The kinetic energy of GeH₃⁺ from energy bounds alone

GeH₃⁺ is trigonal planar, in the yz plane with one bond along z. It has Ge–H = 1.53 Å. Ĥ is the Coulomb Hamiltonian of 6 electrons (28 more are frozen) in 7 orbitals: 5a₁′² 4e′⁴ of Hartree–Fock (RHF) in cc-pVDZ, and the 4 virtual combinations closest to the STO-3G space. Its rounded integrals define a finite-basis problem, not the continuum one. Energies are in mEh, with totals counted from E(RHF) = −2076.761 Eh. The Fock levels are 5a₁′ −987 (64% on Ge), 4e′ −751 (55% on H), 3a₂″ −181 (100% on Ge), 6a₁′ 22 (65% on H) and 5e′ 203 (56% on Ge). Percentages are uncertified weights of orbitals on sets of like atoms and, below, of vectors in excitations i → a of the RHF determinant (only the largest are listed).

ψ is the lowest of 152 ¹A₁ states (in C₂v), and A is the kinetic energy, ½Σp² over the 6 active electrons (in Eh). Operators are projected on these states. Enclose ⟨A⟩ in ψ from the concavity of the lowest energy of Ĥ + λA, using a sharp floor under the second level and these trial states, found anew at each λ in fixed orbitals: Ritz vectors in the Hartree–Fock determinant's Krylov spaces. Bounds are rounded outwards. Widths are taken from the printed bounds; other table entries, intermediate steps and diagnostics use unrounded values.

As exceptions, the worked example's bounds on ⟨A⟩, its δ, each λ* and ratios quoted in the text come from the printed numbers. The Ritz bound U is rounded up, and Temple's L down.

Shell by shell, RHF gives 2×1.657 (5a₁′) + 4×1.168 (4e′) ≈ 7.99. A's spectrum lies between A₋ = 5.5 and A₊ = 16.5. With ψ as a trial state, the lowest ¹A₁ level of Ĥ + λ(A − 8) obeys E₀(λ) ≤ E₀(0) + λ(⟨A⟩ − 8). So ⟨A⟩ is enclosed by a Ritz bound U ≥ E₀(0) and Temple's L = E − σ²/(β − E) ≤ E₀(±λ), where E and σ are a trial state's mean energy and spread. β is the second level (at λ = 0, 61% 4e′ → 6a₁′) rounded down, and is proved by an untimed Cholesky factorization after lifting the lowest state. λ is in mEh per Eh.

Krylov 4 (4 functions) has U = −47.336. At λ = 10, L = −46.9617 − 12.752²/(453 + 46.9617) ≈ −47.287, so ⟨A⟩ ≥ 8 + (−47.287 + 47.336)/10 ≈ 8.00. At λ = −10, L = −48.3982 − 13.916²/(429 + 48.3982) ≈ −48.804, so ⟨A⟩ ≤ 8 + (−47.336 + 48.804)/10 ≈ 8.15.
λ | E | σ | β | L | ⟨A⟩
−50 | −59.893 | 18.7 | 375 | −60.696 | ≤ 8.27
−20 | −50.166 | 14.9 | 417 | −50.643 | ≤ 8.17
−10 | −48.398 | 13.9 | 429 | −48.804 | ≤ 8.15
−5 | −47.780 | 13.5 | 436 | −48.158 | ≤ 8.17
−2 | −47.493 | 13.3 | 439 | −47.857 | ≤ 8.27
0 | −47.336 | 13.2 | 442 | −47.691 | –
2 | −47.207 | 13.0 | 444 | −47.554 | ≥ 7.89
5 | −47.064 | 12.9 | 447 | −47.402 | ≥ 7.98
10 | −46.962 | 12.8 | 453 | −47.287 | ≥ 8.00
20 | −47.256 | 12.8 | 464 | −47.575 | ≥ 7.98
50 | −51.989 | 15.1 | 493 | −52.407 | ≥ 7.89

Summed over excited states, the uncertified curvature −E₀″(0) is χ = 2×0.461²/716 (59% 4e′² → 3a₂″²) + 2×1.46²/730 (43% 5a₁′ → 6a₁′) + … ≈ 0.00693. If the uncertainty δ = U − L(0) = 0.355 and χ stayed constant, ±λ would give a width of 2δ/λ + χλ, which is least, 0.14, at λ* = √(0.710/0.00693) ≈ 10. Of the actual 0.15, rounding aside, about 49% comes from curvature, 32% from the errors of L and the rest from the error of U. Upper bounds E cannot replace L: doing so at λ = ±0.2 would claim [8.07083, 8.07220], and miss the true 8.07291.

For each trial space, trying round λ in a range set by λ*, the excitation gap and A's spread, and with the width in units of 0.0870, the distance from RHF's 7.9859 to the uncertified true 8.0729:
trial | dimension | ms each | δ | λ* | best λ tried | lower | upper | width
RHF | 1 | <0.1 | 130 | 190 | 200, −100 | 6.3 | 11.0 | 54
Krylov 2 | 2 | 0.5 | 11 | 56 | ±50 | 7.68 | 8.60 | 11
Krylov 4 | 4 | 0.7 | 0.35 | 10 | ±10 | 8.00 | 8.15 | 1.7
Krylov 6 | 6 | 0.8 | 0.021 | 2.5 | ±2 | 8.055 | 8.091 | 0.41
Krylov 8 | 8 | 0.9 | 0.00035 | 0.32 | ±0.5 | 8.0704 | 8.0754 | 0.057

From Krylov 4 to Krylov 8, δ shrinks 1000-fold and the width 30-fold. The RHF value, 7.98594, is first excluded by Krylov 4, and Krylov 8 proves that correlation in this space raises ⟨A⟩ by 0.0844 to 0.0895 Eh. Of the uncertified shift, 0.0870, changes of occupation (chiefly 5a₁′ −0.021, 4e′ −0.063, 3a₂″ +0.008, 6a₁′ +0.039 and 5e′ +0.038) supply 0.0789. The other 0.0081 is off-diagonal, A_pq times the density matrix, with its largest terms from 5a₁′–6a₁′ (2×0.865×0.0164 ≈ 0.028) and 4e′–5e′ (4×0.646×(−0.00788) ≈ −0.020).

Varying Ge–H, with new orbitals but λ kept near its best value above, Krylov 8 gives:
Ge–H | RHF value | β − U | δ | λ | lower | upper
1.30 Å | 9.681 | 594 | 0.00029 | ±0.5 | 9.7500 | 9.7537
1.53 Å | 7.986 | 489 | 0.00035 | ±0.5 | 8.0704 | 8.0754
1.80 Å | 7.005 | 341 | 0.0021 | ±1 | 7.110 | 7.122
2.10 Å | 6.521 | 206 | 0.024 | ±2 | 6.660 | 6.697
2.40 Å | 6.337 | 115 | 0.19 | ±2 | 6.47 | 6.69

So ⟨A⟩ falls at each step up to 2.10 Å.